Keeping one direction of a positive remainder for a linear rotor in an axial field

(a) A linear rotor has H = L² + V with V = 2 cos²θ + cos³θ, in units of its rotational constant. E₀ is its lowest energy with L_z = 1. Compare V with a solvable potential, then improve that bound by the Cauchy–Schwarz inequality.
(b) As in (a), with V = 2 cos²θ + 4 cos³θ.
(c) As in (a), with V = 2 cos²θ + 6 cos³θ.

Bounds are rounded outwards (lower ones down, upper ones up). Percentages come from the rounded numbers as printed.

(a) Writing ψ = f(θ) sin θ e^(iϕ) turns H into −∇² + V on f, where ∇²f = f″ + 3f′ cot θ, with weight sin³θ, and V gains the constant 2. With c = cos θ ∈ [−1, 1] and the constant 2 included, V = c³ + 2c² + 2.

Without V, H₀ has the levels n(n + 3), with φ = 1 at energy e₀ = 0 and a gap Δ = 4 above it. The remainder P = V − 2 is nonnegative,
  V − 2 = c³ + 2c² = c²(c + 2) ≥ 0
and dropping it gives E₀ ≥ 2.

Keep instead P ≥ |Pφ⟩⟨Pφ|/⟨P⟩ and H₀ ≥ e₀ + Δ(1 − |φ⟩⟨φ|). Their sum exceeds e₀ by at least the lower eigenvalue δ of a 2 × 2 matrix on the span of φ and Pφ, with trace Δ + ⟨P²⟩/⟨P⟩ and determinant Δ⟨P⟩. Averaging over the normalized measure, ⟨cⁿ⁺²⟩/⟨cⁿ⟩ = (n + 1)/(n + 5) and odd moments vanish, so ⟨c²⟩ = 1/5, ⟨c⁴⟩ = 3/35 and ⟨c⁶⟩ = 1/21. Then
  ⟨P⟩ = ⟨c³ + 2c²⟩ = 2/5
  ⟨P²⟩ = ⟨c⁶ + 4c⁵ + 4c⁴⟩ = 1/21 + 12/35 = 41/105
  trace = 4 + (41/105)/(2/5) = 209/42 and determinant = 8/5
so E₀ ≥ 2 + δ = 2 + 209/84 − √((209/84)² − 8/5) > 2.3455. From above, φ itself gives E₀ ≤ 2 + 2/5 = 12/5 = 2.4.

Take f = 1 − c/8 − c²/4, so that f′ = (c/2 + 1/8) sin θ. With the same moments,
  norm = ⟨c⁴/16 + c³/16 − 31c²/64 − c/4 + 1⟩ = 3/560 − 31/320 + 1 = 407/448
  kinetic = ⟨−c⁴/4 − c³/8 + 15c²/64 + c/8 + 1/64⟩ = −3/140 + 3/64 + 1/64 = 23/560
  potential = ⟨c⁷/16 + 3c⁶/16 − 23c⁵/64 − 35c⁴/32 + 5c³/8 + 33c²/32 − c/2 + 2⟩ = 1/112 − 3/32 + 33/160 + 2 = 297/140
and E₀ ≤ (23/560 + 297/140)/(407/448) = 4844/2035 < 2.3804.

So 2.3455 ≤ E₀ ≤ 2.3804, a gap of 1.5% of the height above the bottom of the well. Numerically (uncertified) E₀ ≈ 2.37523. On the same scale the lower bounds 2.0000 and 2.3455 miss it by 16% and 1.3%, and the upper bounds 2.4000 and 2.3804 by 1.0% and 0.22%. The projection recovers 92% of what dropping P lost.

(b) With c = cos θ ∈ [−1, 1] and the constant 2 included, V = 4c³ + 2c² + 2.

Without V, H₀ has the levels n(n + 3), with φ = 1 at energy e₀ = 0 and a gap Δ = 4 above it. The remainder P = V is nonnegative,
  V = 4c³ + 2c² + 2 = (c + 1)[4(c − 1/4)² + 7/4] ≥ 0
and dropping it gives E₀ ≥ 0.

Averaging over the normalized measure, ⟨cⁿ⁺²⟩/⟨cⁿ⟩ = (n + 1)/(n + 5) and odd moments vanish, so ⟨c²⟩ = 1/5, ⟨c⁴⟩ = 3/35 and ⟨c⁶⟩ = 1/21. Then
  ⟨P⟩ = ⟨4c³ + 2c² + 2⟩ = 2/5 + 2 = 12/5
  ⟨P²⟩ = ⟨16c⁶ + 16c⁵ + 4c⁴ + 16c³ + 8c² + 4⟩ = 16/21 + 12/35 + 8/5 + 4 = 704/105
  trace = 4 + (704/105)/(12/5) = 428/63 and determinant = 48/5
so E₀ ≥ δ = 214/63 − √((214/63)² − 48/5) > 2.004. From above, φ itself gives E₀ ≤ 12/5 = 2.4.

Take f = 1 − c/2, so that f′ = (1/2) sin θ. With the same moments,
  norm = ⟨c²/4 − c + 1⟩ = 1/20 + 1 = 21/20
  kinetic = ⟨−c²/4 + 1/4⟩ = −1/20 + 1/4 = 1/5
  potential = ⟨c⁵ − 7c⁴/2 + 2c³ + 5c²/2 − 2c + 2⟩ = −3/10 + 1/2 + 2 = 11/5
and E₀ ≤ (1/5 + 11/5)/(21/20) = 16/7 < 2.286.

So 2.004 ≤ E₀ ≤ 2.286, a gap of 6.6% of the height above the bottom of the well (4.26). Numerically (uncertified) E₀ ≈ 2.2619. On the same scale the lower bounds 0.000 and 2.004 miss it by 53% and 6.1%, and the upper bounds 2.400 and 2.286 by 3.2% and 0.57%. The projection recovers 89% of what dropping P lost.

(c) With c = cos θ ∈ [−1, 1] and the constant 2 included, V = 6c³ + 2c² + 2.

Without V, H₀ has the levels n(n + 3), with φ = 1 at energy e₀ = 0 and a gap Δ = 4 above it. The remainder P = V + 2 is nonnegative,
  V + 2 = 6c³ + 2c² + 4 = (c + 1)[(c − 2)² + 5c²] ≥ 0
and dropping it gives E₀ ≥ −2.

Averaging over the normalized measure, ⟨cⁿ⁺²⟩/⟨cⁿ⟩ = (n + 1)/(n + 5) and odd moments vanish, so ⟨c²⟩ = 1/5, ⟨c⁴⟩ = 3/35 and ⟨c⁶⟩ = 1/21. Then
  ⟨P⟩ = ⟨6c³ + 2c² + 4⟩ = 2/5 + 4 = 22/5
  ⟨P²⟩ = ⟨36c⁶ + 24c⁵ + 4c⁴ + 48c³ + 16c² + 16⟩ = 12/7 + 12/35 + 16/5 + 16 = 744/35
  trace = 4 + (744/35)/(22/5) = 680/77 and determinant = 88/5
so E₀ ≥ −2 + δ = −2 + 340/77 − √((340/77)² − 88/5) > 1.038. From above, φ itself gives E₀ ≤ −2 + 22/5 = 12/5 = 2.4.

Take f = 1 − c/2, so that f′ = (1/2) sin θ. With the same moments,
  norm = ⟨c²/4 − c + 1⟩ = 1/20 + 1 = 21/20
  kinetic = ⟨−c²/4 + 1/4⟩ = −1/20 + 1/4 = 1/5
  potential = ⟨3c⁵/2 − 11c⁴/2 + 4c³ + 5c²/2 − 2c + 2⟩ = −33/70 + 1/2 + 2 = 71/35
and E₀ ≤ (1/5 + 71/35)/(21/20) = 104/49 < 2.123.

So 1.038 ≤ E₀ ≤ 2.123, a gap of 18% of the height above the bottom of the well (6.11). Numerically (uncertified) E₀ ≈ 2.1052. On the same scale the lower bounds −2.000 and 1.038 miss it by 67% and 17%, and the upper bounds 2.400 and 2.123 by 4.8% and 0.29%. The projection recovers 74% of what dropping P lost. Temple's inequality can't use this φ and this gap, because ⟨P⟩ ≥ Δ.